A hexagon in the magnetic field B = 0.8

The vertices are (0, 0), (6, 1), (8, 3), (9, 5), (2, 6) and (0, 4). Bound the lowest eigenvalue λ₁ of the continuum (−i∇ − A)², with curl A = B and hard walls.

Bounds, including that on |A|, are rounded outwards (lower ones down, upper ones up). Percentages come from the printed bounds.

The flux is 0.8×37.5/2π = 4.77 quanta. Take A = B(0.1x − 0.6y + 1.6, 0.4x − 0.1y − 1.2).

corner | A/B | squared
(0, 0) | (1.6, −1.2) | 4
(6, 1) | (1.6, 1.1) | 3.77
(8, 3) | (0.6, 1.7) | 3.25
(9, 5) | (−0.5, 1.9) | 3.86
(2, 6) | (−1.8, −1) | 4.24
(0, 4) | (−0.8, −1.6) | 3.2

So |A| ≤ 2.06B, and by the triangle inequality no √λₙ moves faster than 2.06 per unit of B. If the bound so carried for level n exceeds Ritz value n − 1, Lehmann–Goerisch restores tight lower bounds below n. Each step thus spends at least one level. At B = 0, where Lehmann–Goerisch starts the chain from Liu's bound on a higher level, 0.57599 ≤ λ₁ ≤ 0.57601. Each row carries one bound to the next field, checks it against the Ritz value below it, and encloses λ₁ there.

at the old B | new B | carried bound | Ritz | λ₁
λ₃₃ ≥ 13.28 | 0.005 | (√13.28 − 0.0103)² ≥ 13.20 | λ₃₂ ≤ 12.74 | 0.5760 to 0.5761
λ₃₁ ≥ 12.36 | 0.01 | (√12.36 − 0.0103)² ≥ 12.28 | λ₃₀ ≤ 12.07 | 0.5760 to 0.5761
λ₂₈ ≥ 11.26 | 0.015 | (√11.26 − 0.0103)² ≥ 11.19 | λ₂₇ ≤ 11.07 | 0.5761 to 0.5762
λ₂₆ ≥ 10.49 | 0.02 | (√10.49 − 0.0103)² ≥ 10.42 | λ₂₅ ≤ 10.17 | 0.5762 to 0.5763
λ₂₄ ≥ 9.825 | 0.025 | (√9.825 − 0.0103)² ≥ 9.760 | λ₂₃ ≤ 9.627 | 0.5763 to 0.5764
λ₂₃ ≥ 9.357 | 0.03 | (√9.357 − 0.0103)² ≥ 9.294 | λ₂₂ ≤ 9.183 | 0.5764 to 0.5765
λ₂₂ ≥ 9.041 | 0.05 | (√9.041 − 0.0412)² ≥ 8.794 | λ₂₁ ≤ 8.654 | 0.5773 to 0.5774
λ₂₁ ≥ 8.580 | 0.055 | (√8.580 − 0.0103)² ≥ 8.519 | λ₂₀ ≤ 8.370 | 0.5776 to 0.5777
λ₂₀ ≥ 8.289 | 0.06 | (√8.289 − 0.0103)² ≥ 8.229 | λ₁₉ ≤ 8.016 | 0.5779 to 0.5780
λ₁₈ ≥ 7.813 | 0.125 | (√7.813 − 0.1339)² ≥ 7.082 | λ₁₇ ≤ 7.018 | 0.5845 to 0.5846
λ₁₆ ≥ 6.896 | 0.16 | (√6.896 − 0.0721)² ≥ 6.522 | λ₁₅ ≤ 6.463 | 0.5899 to 0.5900
λ₁₅ ≥ 6.399 | 0.17 | (√6.399 − 0.0206)² ≥ 6.295 | λ₁₄ ≤ 6.199 | 0.5917 to 0.5918
λ₁₄ ≥ 6.165 | 0.22 | (√6.165 − 0.103)² ≥ 5.664 | λ₁₃ ≤ 5.621 | 0.6023 to 0.6024
λ₁₃ ≥ 5.584 | 0.24 | (√5.584 − 0.0412)² ≥ 5.390 | λ₁₂ ≤ 5.352 | 0.6072 to 0.6073
λ₁₂ ≥ 5.314 | 0.275 | (√5.314 − 0.0721)² ≥ 4.986 | λ₁₁ ≤ 4.949 | 0.6169 to 0.6170
λ₁₁ ≥ 4.915 | 0.32 | (√4.915 − 0.0927)² ≥ 4.512 | λ₁₀ ≤ 4.456 | 0.6312 to 0.6313
λ₁₀ ≥ 4.440 | 0.355 | (√4.440 − 0.0721)² ≥ 4.141 | λ₉ ≤ 4.088 | 0.6437 to 0.6438
λ₉ ≥ 4.079 | 0.38 | (√4.079 − 0.0515)² ≥ 3.873 | λ₈ ≤ 3.828 | 0.6534 to 0.6535
λ₈ ≥ 3.818 | 0.445 | (√3.818 − 0.1339)² ≥ 3.312 | λ₇ ≤ 3.272 | 0.6813 to 0.6815
λ₇ ≥ 3.260 | 0.49 | (√3.260 − 0.0927)² ≥ 2.933 | λ₆ ≤ 2.911 | 0.7030 to 0.7031
λ₆ ≥ 2.897 | 0.56 | (√2.897 − 0.1442)² ≥ 2.426 | λ₅ ≤ 2.414 | 0.7402 to 0.7403
λ₅ ≥ 2.403 | 0.595 | (√2.403 − 0.0721)² ≥ 2.184 | λ₄ ≤ 2.152 | 0.7603 to 0.7604
λ₄ ≥ 2.146 | 0.705 | (√2.146 − 0.2266)² ≥ 1.533 | λ₃ ≤ 1.519 | 0.8297 to 0.8299
λ₃ ≥ 1.513 | 0.785 | (√1.513 − 0.1648)² ≥ 1.134 | λ₂ ≤ 1.119 | 0.8856 to 0.8857
λ₂ ≥ 1.116 | 0.8 | (√1.116 − 0.0309)² ≥ 1.051 | λ₁ ≤ 0.8966 | 0.896530 to 0.896591

After 25 steps with 561 quintic functions (5.9 s), 0.896530 ≤ λ₁ ≤ 0.896591, a width of 0.019% of the magnetic shift, which is about 0.896591 − 0.57599 = 0.320601. The Landau bound λ₁ ≥ B reaches 89% of λ₁, and the diamagnetic bound, which is the field-free 0.57599, reaches 64%. Uncertified, the field-free state has the position covariance C ≈ [1.76, 0.150; 0.150, 0.841], so its shift B² det C/tr C ≈ 0.359 in the best linear gauge is 1.12 times the true one.